Delsarte–Yudin and Cohn–Woo three-point bounds for 39 particles on the sphere S⁶ with the Yukawa repulsion exp(−3r)/r

N = 39 classical particles lie on the unit sphere in ℝ⁷, and r is the chord between two. The energy E sums exp(−3r)/r over all 741 pairs, and E₀ is its minimum.

Bounds are rounded outwards (lower ones down, upper ones up). The percentages that pairs and triples leave or close come from the printed bounds.

Write exp(−3r)/r as f(t), with t = x·y = 1 − r²/2. The zonal polynomials of S⁶ are P₁ = t, P₂ = (7t² − 1)/6, P₃ = (3t³ − t)/2, P₄ = (33t⁴ − 18t² + 1)/16, P₅ = (143t⁵ − 110t³ + 15t)/48, … By the addition theorem, each structure factor S_k = 1 + (2/39) Σ_pairs P_k(t) is a sum of squares. For h = Σ c_k P_k,
E = 760.5 c₀ − 19.5 h(1) + Σ_pairs (f − h) + 19.5 Σ_(k≥1) c_k S_k,
so E₀ ≥ 760.5 c₀ − 19.5 h(1) if h ≤ f and c₁, c₂, … ≥ 0.

Where should h touch f? The uniform moments are ⟨t^j⟩ = 0, 1/7, 0, 1/21, 0, … If S₁ to S_m vanished, a particle's 38 partners would have Σ t^j = 39⟨t^j⟩ − 1 = −1, 32/7, −1, 6/7, −1, … up to j = m. Rule m, the Gauss or Radau quadrature for these sums, puts w partners at each root t of a polynomial. As f's derivatives are nonnegative, its Hermite interpolant there is an h ≤ f. Each has c_k ≥ 0, and proves E₀ ≥ 19.5 Σ w f. The last column is the rule's own 1 + Σ w P_(m+1)(t), which no real configuration can make negative. All entries are calculated from the unrounded t and w.
m | polynomial | t (w) | f(t) | lower bound | S_(m+1)
1 | 38t + 1 | −1/38 (38) | 0.009489 | 7.03 | −5.3
2 | (t + 1)(259t − 25) | −1 (4.26), 0.097 (33.74) | 0.001239, 0.01319 | 8.77 | −4.8
3 | 217t² + 42t − 25 | −0.450 (15.21), 0.256 (22.79) | 0.003551, 0.02112 | 10.438 | −0.28
4 | (t + 1)(225t² + 34t − 25) | −1 (0.27), −0.417 (15.77), 0.266 (21.97) | 0.001239, 0.003803, 0.02180 | 10.511 | 1.7
At m = 5, 12t³ + 63t² + 10t − 7 has a root outside (−1, 1). Rule 4 has S₆ = 2.3, S₇ = 0.038, S₈ = 0.76, S₉ = 1.0, S₁₀ = 1.4, and nothing negative up to k = 18, so by duality those degrees add nothing.

For an explicit h of degree 4, round the nodes to −1, −0.4, −0.4, 0.3, 0.3 (doubled where h is tangent). Calculated unrounded and shown to 6 decimals, f's divided differences are
order 0: 0.001239, 0.003947, 0.003947, 0.024285, 0.024285
order 1: 0.004513, 0.008486, 0.029055, 0.078921
order 2: 0.006622, 0.029383, 0.071238
order 3: 0.017509, 0.059792
order 4: 0.032526
h = 0.001239 + 0.004513(t + 1) + 0.006622(t + 1)(t + 0.4) + 0.017509(t + 1)(t + 0.4)² + 0.032526(t + 1)(t + 0.4)²(t − 0.3)
= 0.009641 + 0.026429t + 0.051798t² + 0.066298t³ + 0.032526t⁴
= 0.01859 + 0.048528 P₁ + 0.059606 P₂ + 0.044198 P₃ + 0.01577 P₄.
Here f − h = (t + 1)(t + 0.4)²(t − 0.3)² f⁽⁵⁾(ξ)/120 ≥ 0, h(1) = 0.186692 and E₀ ≥ 10.49.

Could real particles follow rule 4? Call its shells A, B, C. The polynomials ℓ_a = Σ ℓ_ak P_k that are 1 on shell a and 0 on the others are 0.043 + 0.2048 P₁ + 1.1618 P₂, 0.3098 − 1.8423 P₁ − 2.1521 P₂, 0.6472 + 1.6375 P₁ + 0.9903 P₂. Sums of their products would be uniform averages, so a pair in shell c, at t, would carry 39 Σ ℓ_ak ℓ_bk P_k(t)/n_k − ℓ_a(1)δ_bc − ℓ_b(1)δ_ac triangles with the other sides a and b, where n_k = 1, 7, 27 counts harmonics. The table uses the unrounded t and ℓ, and takes each triangle on one of its sides.
ab on c | Gram determinant | count
AA on A | −4 | −1.031
AB on A | −2.009 | 2.695
AC on A | −0.538 | −2.396
BB on A | −0.697 | −8.478
BC on A | −0.023 | 21.548
CC on A | −0.284 | 2.814
BB on B | 0.332 | 3.464
BC on B | 0.674 | 11.446
CC on B | 0.625 | 10.153
CC on C | 0.825 | 13.645
The count is negative for AA on A, AC on A and BB on A. The count is positive, although a negative determinant forbids the triangle, for AB on A, BC on A and CC on A.

For three distinct particles x, y, z let u = x·y, v = x·z, p = y·z − uv and q = (1 − u²)(1 − v²). The zonal polynomials of the azimuths about x become Q₀ = 1, Q₁ = p, Q₂ = (6p² − q)/5, Q₃ = (8p³ − 3pq)/5, Q₄ = (80p⁴ − 48p²q + 3q²)/35, Q₅ = (24p⁵ − 20p³q + 3pq²)/7, … Averaged over triples, M_k[i, j] = 37⟨u^i v^j Q_k⟩ + ⟨u^(i+j) (1 − u²)^k⟩ is positive semidefinite, by the same addition theorem, and the Gram determinant requires q ≥ p². A semidefinite program adds this up to total degree D, and interval arithmetic verifies its bound.
D | moments | nearest shells t (w) with w > 0.06, uncertified | lower bound | seconds
8 | 40 | −1 (0.1), −0.81 (0.4), −0.41 (15.6), 0.27 (21.8) | 10.527 | 0.4
10 | 66 | −0.79 (0.7), −0.42 (14), −0.2 (1.9), 0.27 (21.4) | 10.540 | 1.4
12 | 101 | −0.86 (0.1), −0.54 (6.5), −0.32 (9.8), 0.1 (1.4), 0.28 (20.2) | 10.549 | 2.1
14 | 146 | …, −0.58 (3.9), −0.38 (10.9), −0.17 (1.6), 0.2 (5.8), 0.29 (15.7) | 10.5546 | 16
16 | 203 | …, −0.42 (5.9), −0.29 (6.1), 0.12 (1.3), 0.26 (17.1), 0.33 (3.2) | 10.5555 | 30

The best of 1000 numerical descents has, numerically, 14 kinds of site, with t from −0.66 to 0.437. Its verified energy gives 10.5555 ≤ E₀ ≤ 10.6514. Random positions average 17.620, so the correlation energy (the amount that the upper bound saves) is 6.969. Pairs alone leave 2.0% of the correlation energy. Triples close 11.4% of that at D = 8, 20.7% at D = 10, 27.1% at D = 12, 31.1% at D = 14 and 31.7% at D = 16, leaving 1.4%.

At D = 10 the gain over pairs (uncertified) falls to 79% without M₀, 20% without M₁, 46% without M₂ and 34% without M₃. It stays above 95% without any one of q ≥ p², M₄ and M₅. At D = 16, S₁ to S₆ are 0, 0.00037, 0, 0.019, 1.8, 1.8 in the relaxed optimum (where 0 means under 10⁻⁴) and 1.6×10⁻⁶, 0.0014, 0.042, 0.040, 1.9, 1.6 in the trial. On the trial, the certificate's slack comes from M₃ (31%), M₀ (21%), penalized triangles (21%), M₁ (12%), M₂ (8%), M₄ (7%) and smaller terms (under 1%). No pair's slack can exceed the gap, so interval bounds on it show that a ground state has every r ≥ 0.35.